A two-dimensional donor in a disc with a magnetic field and a Neumann wall: local-energy bounds

In effective atomic units, H = ½(−i∇ + A)² − 1/r acts in the 2D continuum region r < 6, with ∂ψ/∂r = 0 at r = 6. The vector potential A_φ = 0.025r describes a uniform field B = 0.05. States go as e^(imφ). Bound E, the second level with m = −1, from both sides. Levels are counted within that sector.

Bounds are rounded outwards (lower ones down, upper ones up). Gaps come from the printed numbers.

Here ½(m/r + A_φ)² = 0.5/r² − 0.025 + 0.0003125r².

Put r = 6x and write the radial function as r f(x). On 0 < x < 1,
  Hf = [−100x f″ − 300f′ − (1200 + 180x − 81x³)f]/(7200x).
The boundary condition is f′(1) = −f(1). Any such f with one simple node and a bounded local energy e = Hf/f is the second eigenfunction of H − e, with eigenvalue 0, so E lies between the extremes of e. The node is put at x = 17/30. For e to stay finite, f needs f′(0) = −4f(0) (the cusp) and f″(17/30) = −(90/17)f′(17/30).

The simplest choice is f = 10911773 − 43647092x + 64272597x² − 44392720x³ + 12227100x⁴ = (17 − 30x)(641869 − 1434766x + 1248801x² − 407570x³). Then e = (−19719340 − 87378440x + 105430403x² − 14284482x³ + 33717627x⁴ − 11004390x⁵)/(1540485600 − 3443438400x + 2997122400x² − 978168000x³), which is least near x = 0.70 and greatest at x = 1, so −0.106 ≤ E ≤ 0.059.

Degree 5 allows:
  f = (17 − 30x)(11849 − 26486x + 25185x² − 12133x³ + 2430x⁴) = 201433 − 805732x + 1222725x² − 961811x³ + 405300x⁴ − 72900x⁵,
  f′ = −805732 + 2445450x − 2885433x² + 1621200x³ − 364500x⁴,
  f″ = 2445450 − 5770866x + 4863600x² − 1458000x³,
  7200x·Hf = −47559540x + 120478260x² − 22321227x³ − 123348312x⁴ + 113566725x⁵ − 64784691x⁶ + 32829300x⁷ − 5904900x⁸,
  e = (−932540 + 716660x + 827023x² − 959142x³ + 534195x⁴ − 327591x⁵ + 65610x⁶)/(28437600 − 63566400x + 60444000x² − 29119200x³ + 5832000x⁴).
Expand both polynomials in x^j(1 − x)^(6 − j):
j | numerator | denominator | ratio
0 | −932540 | 28437600 | −0.0328
1 | −4878580 | 107059200 | −0.0456
2 | −9577777 | 169176000 | −0.0566
3 | −9135250 | 145744800 | −0.0627
4 | −4202593 | 72038400 | −0.0583
5 | −840475 | 18876000 | −0.0445
6 | −75785 | 2028000 | −0.0374
The denominators are positive, so f has no other zero and e is a weighted mean of the ratios. Rows 3 and 0, rounded outwards, prove −0.0627 ≤ E ≤ −0.0327. Subdivision sharpens that to −0.0561 ≤ E ≤ −0.0327, with e least near x = 0.61.

Degree 7 does better:
  f = (17 − 30x)(11849 − 26486x + 26562x² − 16267x³ + 6843x⁴ − 1932x⁵ + 276x⁶) = 201433 − 805732x + 1246134x² − 1073399x³ + 604341x⁴ − 238134x⁵ + 62652x⁶ − 8280x⁷,
  f′ = −805732 + 2492268x − 3220197x² + 2417364x³ − 1190670x⁴ + 375912x⁵ − 57960x⁶,
  f″ = 2492268 − 6440394x + 7252092x² − 4762680x³ + 1879560x⁴ − 347760x⁵,
  7200x·Hf = −66286740x + 259769460x² − 370327647x³ + 236207328x⁴ − 22813326x⁵ − 67099599x⁶ + 47610261x⁷ − 17798454x⁸ + 5074812x⁹ − 670680x¹⁰,
  e = (−1299740 + 2799860x − 2320397x² + 536698x³ + 499794x⁴ − 433689x⁵ + 168201x⁶ − 52164x⁷ + 7452x⁸)/(28437600 − 63566400x + 63748800x² − 39040800x³ + 16423200x⁴ − 4636800x⁵ + 662400x⁶).
Expand both polynomials in x^j(1 − x)^(8 − j):
j | numerator | denominator | ratio
0 | −1299740 | 28437600 | −0.04570
1 | −7598060 | 163934400 | −0.04635
2 | −19114097 | 415036800 | −0.04605
3 | −27374064 | 601063200 | −0.04554
4 | −24609371 | 543259200 | −0.04530
5 | −14265813 | 313305600 | −0.04553
6 | −5168737 | 112473600 | −0.04596
7 | −1055445 | 22932000 | −0.04602
8 | −93985 | 2028000 | −0.04634
Rows 1 and 4, rounded outwards, prove −0.04635 ≤ E ≤ −0.04529. Subdivision sharpens that to −0.04635 ≤ E ≤ −0.04561, with e least at x = 1.

The next level in the sector is Δ ≈ 0.548 higher. Polynomials that share a numerical solution's node, near x = 0.5667, are fitted to flatten e about its energy. Checked exactly, they give:
degree | lower | upper | gap/Δ | seconds
6 | −0.0466 | −0.0449 | 0.0031 | 0.02
8 | −0.045991 | −0.045973 | 3.3e-5 | 0.02
10 | −0.045981362 | −0.045981264 | 1.8e-7 | 0.03

At E ≈ −0.04598 the eigenfunction's series begins 1 − 4x + 6.19x² − 5.35x³ + 3.10x⁴ − 1.39x⁵, and f/201433 begins 1 − 4x + 6.19x² − 5.33x³ + 3.00x⁴ − 1.18x⁵. The printed f of degree 7 has ⟨r⟩ ≈ 3.762, against 3.762 for the eigenfunction (both uncertified). Its bounds are 0.0014 Δ apart, while its mean energy is only 3.2e-8 Δ above E (from unrounded values). With the node held at 17/30, the fit of degree 10 gives only −0.04604 ≤ E ≤ −0.04590, a gap of 2.6e-4 Δ.

Local-energy bounds on the same level as the outer wall moves:
outer wall's r | lower | upper
4.2 | 0.18554 | 0.18555
5.4 | −0.00150 | −0.00149
6 | −0.04599 | −0.04598
7.8 | −0.09898 | −0.09897
The level crosses zero between r = 4.2 and 5.4.